Stability against breakup of charges (−2, +2, +2, −1) of masses (3, 2, 1.5, 1) in a plane

Four point charges move in a continuous plane, with H = Σ pᵢ²/2mᵢ + Σᵢ<ⱼ qᵢqⱼ/rᵢⱼ and ħ = 1. Particles 1 to 4 have charges −2, +2, +2, −1 and masses 3, 2, 1.5, 1. E is the bottom of the spectrum, at zero total momentum. Labels such as 12 name groups of particles. Is there a bound state, and by how much?

All bounds are rounded outwards (lower ones down, upper ones up), with T and the required −V rounded up. Percentages come from the printed numbers and, except the first trial function's, are rounded down.

By the HVZ theorem the continuum starts at the lowest breakup into two fragments. A trial energy proves binding only against lower bounds on those. A fragment with no attraction counts as 0, and a pair with attraction −g/r and ν = 1/mᵢ + 1/mⱼ has −2g²/ν. Triples are bounded below by a verified local energy (Barta) or by their pairs. Upper bounds come from Gaussians or from their own breakups. Rounded outwards:
12: g = 4, ν = 5/6, energy −38.4
13: g = 4, ν = 1, energy −32
24: g = 2, ν = 1.5, energy [−5.334, −5.333]
34: g = 2, ν = 5/3, energy −4.8
123: [−40.323, −40.003], at least 4.1% below its pair 12
124: [−38.462, −38.400], not shown to be below its pair 12
134: [−32.070, −32.000], not shown to be below its pair 13
234: [−5.343, −5.333], not shown to be below its pair 24

The breakups are:
fragments | their charges | energy
12 + 34 | 0, +1 | −43.2
123 + 4 | +2, −1 | [−40.323, −40.003]
124 + 3 | −1, +2 | [−38.462, −38.400]
13 + 24 | 0, +1 | [−37.334, −37.333]
134 + 2 | −1, +2 | [−32.070, −32.000]
234 + 1 | +3, −2 | [−5.343, −5.333]
14 + 23 | −3, +4 | 0
The lowest is 12 + 34.

A first trial function is exp(−Σ aᵢⱼrᵢⱼ²), with a₁₂ = 36, a₁₃ = 0.17, a₂₄ = 0.046, a₃₄ = 2.2 and the rest zero. Its kinetic energy is Σaν ≈ (36 × 5/6 + 0.17 × 1 + 0.046 × 1.5 + 2.2 × 5/3) ≈ 33.9. Each ⟨1/r⟩ is √(2π/Ω), where Ω is the pair's resistance in a network of conductances aᵢⱼ: Ω₁₂ = 0.02775, Ω₁₃ = 4.651, Ω₁₄ = 4.908, Ω₂₃ = 4.667, Ω₂₄ = 4.923, Ω₃₄ = 0.4472. The potential energy is −4 × 15.05 − 4 × 1.162 + 2 × 1.131 + 4 × 1.160 − 2 × 1.130 − 2 × 3.748 ≈ −67.7. The total, about −33.8, is 22% short of −43.200.

Sums of such Gaussians, with every aᵢⱼ locally optimized as a random search adds terms, under a growing cap on their widths, give in ball arithmetic the upper bounds U. Margins are relative, and rounded down.
Gaussians | U | margin below −43.200 | seconds
1 | −33.9 | −21.6% | 0.08
3 | −41.6 | −3.71% | 0.2
8 | −42.9 | −0.695% | 0.6
20 | −45.017 | 4.20% | 1.1
60 | −45.396 | 5.08% | 3.0
200 | −45.442 | 5.18% | 13

U first passes −43.200 with 20 Gaussians. The system is bound, by at least 2.24. A separate splitting of H into triples gives E ≥ −49.12, so the binding energy is at most 5.92.

In the last trial state (⟨1/r⟩ is rounded so as to raise the energy, and ⟨r⟩ is uncertified):
pairs | qᵢqⱼ | ⟨1/r⟩ | ⟨r⟩ | ⟨r⟩ of the pair alone
12 | −4 | 16.195 | 0.137 | 0.104
13 | −4 | 8.9106 | 0.276 | 0.125
14 | +2 | 3.8664 | 0.431 | –
23 | +4 | 4.9828 | 0.328 | –
24 | −2 | 4.2894 | 0.429 | 0.375
34 | −2 | 4.7728 | 0.397 | 0.417
Its potential energy is thus V ≤ −90.882, and its kinetic energy is found to be T ≤ 45.605/m₁ + 35.586/m₂ + 13.350/m₃ + 3.5491/m₄. For other masses the same state, best dilated, gives E ≤ −V²/(4T). That proves binding if it's below each breakup whose fragments don't have opposite charges, since a 1/r tail binds any that do. For example:
change | T | E ≤ | those breakups ≥ | verdict
m₁ × 0.8 | 49.245 | −41.93 | −39.71 (12 + 34) | bound
m₁ × 1.25 | 42.404 | −48.69 | −46.54 (12 + 34) | bound
m₂ × 0.8 | 49.893 | −41.38 | −38.20 (12 + 34) | bound
m₂ × 1.25 | 41.886 | −49.29 | −48.44 (12 + 34) | bound
m₃ × 0.8 | 47.669 | −43.31 | −42.77 (12 + 34) | bound
m₃ × 1.25 | 43.664 | −47.29 | −43.62 (12 + 34) | bound
m₄ × 0.8 | 46.332 | −44.56 | −42.58 (12 + 34) | bound
m₄ × 1.25 | 44.734 | −46.15 | −43.86 (12 + 34) | bound
At the original masses it's enough that −V ≥ 88.616 > √(4 × 45.444 × 43.200). The repulsions add up to at most 27.67 and can only raise thresholds, so they could all be 8.1% stronger.